Frustrating spins 1/2 and 7/2 on a singly bridged pair of triangles

Sites 1, 2, 5, 6 have spin s = 1/2; sites 3, 4 have spin s = 7/2. H = Σ J Sᵢ·Sⱼ over 7 bonds:
J = 1 on 1–3, 2–3, 3–4, 4–5, 5–6
J = x on 1–2, 4–6
As x rises from 0, bound the first point x* at which the ground state's total spin changes.

Bounds are rounded outwards (lower ones down, upper ones up), and the intercepts and slopes of the states' lines are rounded up. Percentages come from the printed bounds.

Write H = A + xB. For x ≤ 0, Lieb–Mattis applies to the sublattices {1,2,4,6} and {3,5}, of spins 3×1/2 + 7/2 = 5 and 7/2 + 1/2 = 4, so S = 1. Let E be the lowest energy with S = 1, and F that of the other 9 sectors. Certified diagonalization (<0.1 s) gives, at x = 0:
S | multiplets | energy ≥ | slope ⟨B⟩ ≤
0 | 6 | −21.202 | −1.834
1 | 14 | −21.623 | 1.517
2 | 16 | −20.053 | 1.307
3 | 16 | −17.554 | 1.259
4 | 16 | −14.104 | 1.298
The 5 sectors left out have energy ≥ −9.691.

Split B into solvable pieces:
  S₁·S₂ ≥ −(1/2)×(1/2 + 1) = −0.75
  S₄·S₆ ≥ −(1/2)×(7/2 + 1) = −2.25
So B ≥ −0.75 − 2.25 = −3. By Weyl, F ≥ −21.202 − 3x while E's state at x = 0 gives E ≤ −21.622 + 1.517x, so x* ≥ 0.42/4.517 ≥ 0.0929.

E and F are concave, so they lie above their chords and below their states' lines ⟨A⟩ + x⟨B⟩. The spin holds while one of E's lines is under F's chords, and has changed once one of F's lines is under E's chords. A coarse scan first finds the spin changed at x = 0.5, so start there.
x = 0.5: E ≥ −21.404 with line −20.889 − 1.027x, and F ≥ −22.149 (S = 0) with line −21.181 − 1.933x.
  −21.622 + 1.517x minus F's chord is −0.42 at 0 and 1.2855 at 0.5, so x* ≥ 0.5×0.42/1.7055 ≥ 0.123.
  S = 0's line from x = 0, −21.201 − 1.834x, minus E's chord is 0.422 at 0 and −0.714 at 0.5, so x* ≤ 0.5×0.422/1.136 ≤ 0.186.
x = 0.15: E ≥ −21.423 with line −21.586 + 1.096x, and F ≥ −21.48 (S = 0) with line −21.198 − 1.879x.
  −21.586 + 1.096x minus F's chord is −0.384 at 0 and 0.0584 at 0.15, so x* ≥ 0.15×0.384/0.4424 ≥ 0.1301.
  −21.198 − 1.879x minus E's chord is 0.425 at 0 and −0.05685 at 0.15, so x* ≤ 0.15×0.425/0.48185 ≤ 0.1324.
x = 0.131: E ≥ −21.4437 with line −21.5968 + 1.1692x, and F ≥ −21.4443 (S = 0) with line −21.1986 − 1.8745x.
  −21.5968 + 1.1692x minus F's chord is −0.3948 at 0 and 0.0006652 at 0.131, so x* ≥ 0.131×0.3948/0.3954652 ≥ 0.1307.
  −21.1986 − 1.8745x minus E's chord is 0.4244 at 0 and −0.0004595 at 0.131, so x* ≤ 0.131×0.4244/0.4248595 ≤ 0.1309.

So 0.1307 ≤ x* ≤ 0.1309. The width is 0.15% of the lower end, and Weyl's bound reached 71% of that end. To first order in x, S = 0 would cross at (−21.202 + 21.623)/(1.517 + 1.834) ≈ 0.126. Classical spins start to cant near 0.125. Further diagonalization finds a ground state with S = 0 at x = 0.132, 0.5, 1, 1.5, 2 and 3; S = 1 at x = 5 and 10.